The ground-state spin of Cr₇V₆ as a 13-site fragment of the face-centred cubic lattice

Sites 1, 2, 6, 8, 12, 13 are V⁴⁺ (s = 1/2); sites 3, 4, 5, 7, 9, 10, 11 are Cr³⁺ (s = 3/2). H = Σ J Sᵢ·Sⱼ over 26 bonds (model values, cm⁻¹):
J = 60 on 1–2, 12–13
J = 20 on 1–3, 1–4, 2–3, 2–5, 3–4, 3–5, 3–8, 4–5, 4–7, 4–8, 5–7, 5–8, 6–9, 6–10, 6–11, 7–9, 7–10, 9–10, 9–11, 9–12, 10–11, 10–13, 11–12, 11–13
Without diagonalizing, which total spin from 1/2 to 27/2 has the least energy E(S)? M is the total Sᶻ.

Bounds are rounded outwards (lower ones down, upper ones up). Differences and the percentage come from the printed bounds.

Lieb–Mattis fails on the loop 1–2–3–1, with its 3 antiferromagnetic bonds. A best collinear state turns 2, 4, 5, 9, 10, 12 down and frustrates 1–3, 2–5, 3–8, 4–5, 6–11, 9–10, 9–12, 11–13, for an energy −690 + 2×180 = −330 and |M| = 1/2.

S(A) sums the spins on the sites A, and a ⊗ b → c gives the sizes of two spins and of their sum. In a coupled state Sᵢ acts as gᵢS(A) (projection theorem), with g = 1 at first. Joining A to B adds the energy K times the product S(A)·S(B), where K = Σ J gᵢgⱼ over the bonds between them:
  Align S(4,5) to 3: g = 1/2, inner bonds 20×2.25 = 45.
  Align S(6,7,8) to 5/2: g = 1/5 for s = 1/2 and 3/5 for s = 3/2.
  Align S(9,10) to 3: g = 1/2, inner bonds 20×2.25 = 45.
  S₁₂ with S₁₃, 1/2 ⊗ 1/2 → 0: product (0 − 0.75 − 0.75)/2 = −0.75, K = 60, energy −45.
  S(9,10) with S₁₁, 3 ⊗ 3/2 → 3/2: product (3.75 − 12 − 3.75)/2 = −6, K = 2×20×(1/2) = 20, energy −120; g scales by (12 − 6)/3.75 = 8/5 and −3/5.
  S₃ with S(4,5), 3/2 ⊗ 3 → 3/2: product (3.75 − 3.75 − 12)/2 = −6, K = 2×20×(1/2) = 20, energy −120; g scales by (3.75 − 6)/3.75 = −3/5 and 8/5.
  S(3,4,5) with S(9,10,11), 3/2 ⊗ 3/2 → 3: product (12 − 3.75 − 3.75)/2 = 2.25, K = 0, energy 0; g scales by 1/2 and 1/2.
  S₁ with S₂, 1/2 ⊗ 1/2 → 0: product (0 − 0.75 − 0.75)/2 = −0.75, K = 60, energy −45.
  S(3,4,5,9,10,11) with S(6,7,8), 3 ⊗ 5/2 → 1/2: product (0.75 − 12 − 8.75)/2 = −10, K = 2×20×(−3/10)×(1/5) + 4×20×(2/5)×(3/5) + 4×20×(1/5)×(2/5) = 23.2, energy −232.
So min E ≤ 2×45 − 2×45 − 2×120 − 232 = −472, with S = 1/2 carried by S(3…11). A matrix-product state certifies E(1/2) ≤ −494.24. Any sector with a lower bound above that is out.

Split H − 94M into solvable pieces, whose minima add up to a lower bound. M′ is a piece's own M:
  50 S₁·S₂ − 47M′ is least at 1/2 ⊗ 1/2 → 0: 50×(−0.75) − 47×0 = −37.5; likewise S₁₂·S₁₃
  2 S₃·S₈ − 4M′ is least at 3/2 ⊗ 1/2 → 1: 2×(−1.25) − 4×1 = −6.5; likewise S₆·S₁₁
  8 S₄·S(1,8) − 12M′ is least at 3/2 ⊗ 1 → 1/2: 8×(−2.5) − 12×(1/2) = −26; likewise S₅·S(2,8), S₉·S(6,12) and S₁₀·S(6,13)
  2 S₄·S(1,7,8) − 5M′ is least at 3/2 ⊗ 5/2 → 2: 2×(−3.25) − 5×2 = −16.5; likewise S₅·S(2,7,8), S₉·S(6,7,12) and S₁₀·S(6,7,13)
  5 S(1,2,3)² − 15M′ is least at spin 1/2: 5×0.75 − 15×(1/2) = −3.75; likewise S(11,12,13)²
  5 S(1,3,4)² − 15M′ is least at spin 1/2: 5×0.75 − 15×(1/2) = −3.75; likewise S(2,3,5)², S(9,11,12)² and S(10,11,13)²
  4 S(3,4,8)² − 20M′ is least at spin 3/2: 4×3.75 − 20×(3/2) = −15; likewise S(3,5,8)², S(6,9,11)² and S(6,10,11)²
  9 S(4,5,7)² − 37M′ is least at spin 3/2: 9×3.75 − 37×(3/2) = −21.75; likewise S(7,9,10)²
  S(3,4,5,8)² − 5M′ is least at spin 2: 6 − 5×2 = −4; likewise S(6,9,10,11)²
Bonds in several pieces get their full J: 50 + 10 = 60 on 1–2; 2×10 = 20 on 1–3; 10 + 8 + 2 = 20 on 1–4, 3–4; 2×8 + 2×2 = 20 on 3–8, 4–8; 18 + 2 = 20 on 4–5, 4–7 (and bonds equivalent by symmetry). The pieces' fields total 47 + 2×15 + 12 + 5 = 94 on 1, 2, 12, 13; 2×20 + 3×15 + 5 + 4 = 94 on 3, 11; 37 + 20 + 15 + 12 + 2×5 = 94 on 4, 5, 9, 10; 2×20 + 2×12 + 3×5 + 4 = 83 on 6, 8; 2×37 + 4×5 = 94 on 7. The field missing on single spins costs at most 2×11×(1/2) = 11. Subtract the squares' s(s+1) terms, 576. The sum is −2×37.5 − 2×6.5 − 4×26 − 4×16.5 − 2×3.75 − 4×3.75 − 4×15 − 2×21.75 − 2×4 − 11 − 576 = −979, so at M = S, E(S) ≥ −979 + 94S. That reaches −494.24 at S ≈ 5.16, and excludes S ≥ 11/2.

A moment bound minimizes ⟨H⟩ requiring only ⟨O†O⟩ ≥ 0 for spin polynomials O of a given degree (at degree 3, scalars and vectors on connected sites), and that S² acts as S(S+1) in the moments used. Optimality adds two facts about a sector's lowest state: ⟨[H, Sᵢ·Sⱼ×Sₖ]⟩ = 0, and ⟨[O, [H, O]]⟩ ≥ 0 for O = Σ c Sᵢ·Sⱼ. Certified bounds on E(S) (costs are for S = 1/2), with a dash where one wasn't run:
S | multiplets | degree 1 (23 moments, <0.1 s) ≥ | degree 2 (534, 0.4 s) ≥ | + optimality (534, 0.7 s) ≥ | + degree 3 (2463, 7 s) ≥ | trial ≤
1/2 | 10,992 | −651.31 | −496.28 | −495.60 | −494.33 | −494.24
3/2 | 19,325 | −640.78 | −479.31 | −478.31 | −475.85 | −475.11
5/2 | 23,340 | −615.31 | −450.11 | – | – | –
7/2 | 22,888 | −577.83 | −408.92 | – | – | –
9/2 | 19,140 | −529.55 | −355.78 | – | – | –
The spins not listed are already excluded.

Degree 1 removes none; degree 2 removes S = 3/2 to 9/2. E(1/2) is enclosed to 0.09 cm⁻¹ (0.018% of 494.24). So the ground state has S = 1/2, as the collinear state suggests. The lowest level of another spin lies between −475.85 + 494.24 = 18.39 and −475.11 + 494.33 = 19.22 cm⁻¹ higher.

Uncertified, symmetrized ⟨Sᵢ·Sⱼ⟩ at S = 1/2 in the last relaxation (trial state in brackets), for one bond of each symmetry class: −0.68 (−0.69) on 1–2, −0.07 (−0.07) on 1–3, −0.18 (−0.18) on 1–4, −2.87 (−2.87) on 3–4, 0.75 (0.75) on 3–8, 2.05 (2.06) on 4–5, −2.47 (−2.47) on 4–7, −0.96 (−0.96) on 4–8.